Order of two Bloch levels at Γ in a hexagonal lattice with space group P31m

A particle in the infinite continuum has H = −∇² + V, with

V = 0.1 C₁ − 0.05 C₂ − 0.05 C₃
C₁ = cos z
C₂ = [cos x + cos y + cos(x − y)] sin z
C₃ = sin(2x − y) − sin(x − 2y) − sin(x + y)

The coordinates are the phases bᵢ·r of the cell's reciprocal basis, so ∇² = ∂x² + ∂x∂y + ∂y² + 0.5∂z², with energies in units of ħ²b₁²/2m. Reciprocal vectors G = (h, j, l) have integer entries, and |G|² = h² + hj + j² + 0.5l².

At Bloch vector k = (0, 0, 0), sector A is odd under (x, y, z) → (−x, −x + y, z) and (y, x, z). Sector B is even under (−x, −x + y, z) and (y, x, z). Bound their lowest levels, E_A and E_B, and Δ = E_B − E_A.

Bounds are rounded outwards (lower ones down, upper ones up), and each term in a sum's upper bound is rounded up. Percentages and bounds on Δ come from the printed numbers.

Term by term V ≥ −(0.1×1 + 0.05×3 + 0.05×3) = −0.4, and subdividing the cell proves V ≥ v = −0.23.

Sector A has symmetrized waves of kinetic energy 1, 1.5, 1.5, …, of which five are needed.

function | kinetic energy t | mean square
f₁ = sin x − sin y − sin(x − y) | 1 | 3/2
f₂ = [sin x − sin y − sin(x − y)] sin z | 1.5 | 3/4
f₃ = [sin x − sin y − sin(x − y)] cos z | 1.5 | 3/4
f₄ = [sin 2x − sin 2y − sin(2x − 2y)] sin z | 4.5 | 3/4
f₅ = cos(3x − 2y) − cos(3x − y) − cos(2x − 3y) + cos(2x + y) + cos(x − 3y) − cos(x + 2y) | 7 | 3

C₁f₁ = f₃
C₂f₁ = −f₂ + (1/2) f₄
C₃f₁ = (1/2) f₅
Vf₁ = 0.05 f₂ + 0.1 f₃ − 0.025 f₄ − 0.025 f₅

So f₁ has energy θ = 1, and squared couplings (after normalization) w₂ = 0.05²/2 = 0.00125, w₃ = 0.1²/2 = 0.005, w₄ = 0.025²/2 = 0.0003125 and w₅ = 0.025²×2 = 0.00125. Orthogonal to f₁, H ≥ t + v ≥ 1.5 − 0.23 = 1.27. By the Schur complement, any E below 1.27 with Σ w/(t + v − E) ≤ θ − E is a lower bound. At E = 0.978 the sum is 0.00625/0.292 + 0.0003125/3.292 + 0.00125/5.792 ≤ 0.0215 + 0.0001 + 0.0003 = 0.0219, and θ − E = 0.022, so E_A ≥ 0.978. Temple's inequality, with variance Σw = 0.0078125 and the second level at least 1.27, gives 1 − 0.0078125/0.27 ≥ 0.971. V averages 0 in f₃, so f₁ + u f₃ has energy (1 + 0.1 u + 0.75 u²)/(1 + 0.5 u²), and u = −0.2 gives E_A ≤ 0.991.

Sector B starts at t = 0, 0.5, 0.5, …, of which four are needed.

function | t | mean square
g₁ = 1 | 0 | 1
g₂ = cos z | 0.5 | 1/2
g₃ = [cos x + cos y + cos(x − y)] sin z | 1.5 | 3/4
g₄ = sin(2x − y) − sin(x − 2y) − sin(x + y) | 3 | 3/2

C₁g₁ = g₂
C₂g₁ = g₃
C₃g₁ = g₄
Vg₁ = 0.1 g₂ − 0.05 g₃ − 0.05 g₄

Here θ = 0, and w₂ = 0.1²/2 = 0.005, w₃ = 0.05²×(3/4) = 0.001875 and w₄ = 0.05²×(3/2) = 0.00375. E must stay below 0.5 − 0.23 = 0.27. At E = −0.021 the sum is 0.005/0.291 + 0.001875/1.291 + 0.00375/2.791 ≤ 0.0172 + 0.0015 + 0.0014 = 0.0201, and θ − E = 0.021, so E_B ≥ −0.021. Temple's inequality, with variance Σw = 0.010625, gives 0 − 0.010625/0.27 ≥ −0.040. V averages 0 in g₂, so g₁ + u g₂ has energy (0.1 u + 0.25 u²)/(1 + 0.5 u²), and u = −0.2 gives E_B ≤ −0.009.

So far −1.012 ≤ Δ ≤ −0.987, which already puts B lower. Now let P project on a sector's n functions of least kinetic energy, listed above or not. Ritz's upper bound ignores the rest. Schur's lower bound keeps the couplings to them, but lowers V to −0.23 among them. Aronszajn's lowers W = V + 0.23 ≥ 0 to WP(PWP)⁻¹PW, and also bounds the second level, which Temple's inequality needs.

sector | n | Ritz (upper) | Schur | Aronszajn | Temple | (upper − best lower)/splitting | time
A | 1 | 1.000 | 0.978 | 0.980 | 0.971 | 2.0% | 3 ms
A | 3 | 0.98780 | 0.98744 | 0.98744 | 0.98459 | 0.036% | 4 ms
A | 8 | 0.98768 | 0.98745 | 0.98745 | 0.98521 | 0.023% | 3 ms
A | 18 | 0.98746562 | 0.98746559 | 0.98746559 | 0.98746517 | 3.0×10⁻⁶% | 4 ms
B | 1 | 0.000 | −0.021 | −0.019 | −0.040 | 1.9% | 5 ms
B | 3 | −0.0098 | −0.0127 | −0.0126 | −0.0212 | 0.28% | 5 ms
B | 8 | −0.0110 | −0.0124 | −0.0124 | −0.0186 | 0.14% | 5 ms
B | 21 | −0.01230265 | −0.01230327 | −0.01230327 | −0.01231129 | 6.2×10⁻⁵% | 7 ms

Hence −0.99976889 ≤ Δ ≤ −0.99976824, and B is lower. Among all the levels at this k (uncertified), E_A is band 6 and E_B is band 1.

First-order perturbation theory gives Δ = −1. Second order gives 1 − 0.00625/0.5 − 0.0003125/3.5 − 0.00125/6 ≈ 0.987202 for A, which is provably too low, by about 0.026% of |Δ|. For B it gives 0 − 0.005/0.5 − 0.001875/1.5 − 0.00375/3 ≈ −0.012500, which is provably too low, by about 0.020% of |Δ|.

Against E_A ≈ 0.98746560 (from a more precise calculation), at n = 8 the Ritz value, 0.98767449, is 0.00020889 too high and the Schur bound, 0.98745803, is 0.00000757 too low. The omitted part of the state has mean kinetic energy 7.0 and mean potential −0.02 (uncertified), where the bound assumes −0.23. Giving every omitted function the least of their kinetic energies, 5.5, makes the Schur bound 0.98738191, which multiplies its error by 11. Using the floor −0.4 instead makes the Schur bound 0.98745148, which multiplies its error by 1.9.